Energy bounds for the spin-½ Heisenberg chain with bronze-mean bonds

An infinite chain has spins Sₙ of length ½ (ħ = 1). A bond of type A adds −2 Sₙ·Sₙ₊₁ to H, and one of type B adds Sₙ·Sₙ₊₁. The letters are those of the infinite word that A → AAAB, B → A generates. Bound the ground-state energy per site, e.

Bounds are rounded outwards (lower ones down, upper ones up). Gaps come from the printed bounds.

The word begins AAABAAABAAABAAAABAAABAAA. The letter counts transform by [[3, 1], [1, 0]], with leading eigenvalue (3 + √13)/2, so A and B have frequencies (1 + √13)/6 and (5 − √13)/6. Counting longer words in the substituted ones gives theirs likewise. Share each term equally among the windows of three spins that hold it. H is the sum of the windows' operators, so e is at least the mean of their lowest levels.

bonds | frequency | operator | lowest level
AA | (−2 + √13)/3 | −S₁·S₂ − S₂·S₃ | −0.5
AB | (5 − √13)/6 | −S₁·S₂ + 0.5 S₂·S₃ | (1 − 2√7)/8 ≈ −0.5364
BA | (5 − √13)/6 | 0.5 S₁·S₂ − S₂·S₃ | (1 − 2√7)/8 ≈ −0.5364

So e ≥ −0.5170.

On four spins equal shares give −0.5102. Shares may depend on the word, if they still add up along the chain. These optimized and rounded ones do better:

bonds | frequency | operator | lowest level
AAA | (−3 + √13)/2 | −0.5 S₁·S₂ − S₂·S₃ − 0.5 S₃·S₄ | −0.5
AAB | (5 − √13)/6 | −0.5 S₁·S₂ − 1.5 S₂·S₃ + 0.5 S₃·S₄ | −0.7632
ABA | (5 − √13)/6 | 0 | 0
BAA | (5 − √13)/6 | 0.5 S₁·S₂ − 1.5 S₂·S₃ − 0.5 S₃·S₄ | −0.7632

So e ≥ −0.5062.

On five spins equal shares give −0.5039. These optimized and rounded ones do better:

bonds | frequency | operator | lowest level
AAAA | (−7 + 2√13)/3 | −S₂·S₃ − S₃·S₄ | −0.5
AAAB | (5 − √13)/6 | 0 | 0
AABA | (5 − √13)/6 | −S₁·S₂ − 1.25 S₂·S₃ + 0.5 S₃·S₄ − 0.75 S₄·S₅ | −0.99614
ABAA | (5 − √13)/6 | −0.75 S₁·S₂ + 0.5 S₂·S₃ − 1.25 S₃·S₄ − S₄·S₅ | −0.99614
BAAA | (5 − √13)/6 | 0 | 0

So e ≥ −0.4983.

From above, cut the chain into blocks in symmetrized ground states, so that cut bonds average to zero. For example, open blocks have ground energies −0.500 for A, −0.750 for B, −1.500 for AAA, −1.545 for AAB and −1.541 for ABA. Optimized cuts give e ≤ −0.290 for blocks of up to 2 spins, −0.382 for 4, −0.417 for 6, −0.437 for 8, −0.447 for 10, −0.453 for 12 and −0.458 for 14. With up to six, the main blocks are AABAA (22% of the spins), ABAAA (18%) and AAABA (18%). After 6 substitutions A and B become blocks of 1549 and 469 spins that tile the chain with the frequencies of A and B. On them, matrix-product states of bond dimension 16 have energies of at most −754.12 and −228.00, so the mean energy over the mean length gives e ≤ −0.4867.

In the optimized lower bounds below, each window may pass to the next any operator on their common spins, which can beat the shares printed above. A gap is the distance to −0.4867, as a fraction of |e| ≈ 0.4867.

spins | words | equal shares | gap | optimized | gap | time
3 | 3 | −0.5170 | 6.2% | −0.5170 | 6.2% | 0.09 s
4 | 4 | −0.5102 | 4.8% | −0.5061 | 4.0% | 0.1 s
5 | 5 | −0.5039 | 3.5% | −0.4982 | 2.4% | 0.3 s
6 | 6 | −0.502 | 3.1% | −0.4961 | 1.9% | 0.5 s
7 | 7 | −0.500 | 2.7% | −0.4951 | 1.7% | 0.7 s
8 | 8 | −0.500 | 2.7% | −0.4948 | 1.7% | 3 s

Hence −0.4948 ≤ e ≤ −0.4867. The lower bound comes from the optimized windows of eight spins in this table, by a separate certificate that is not printed.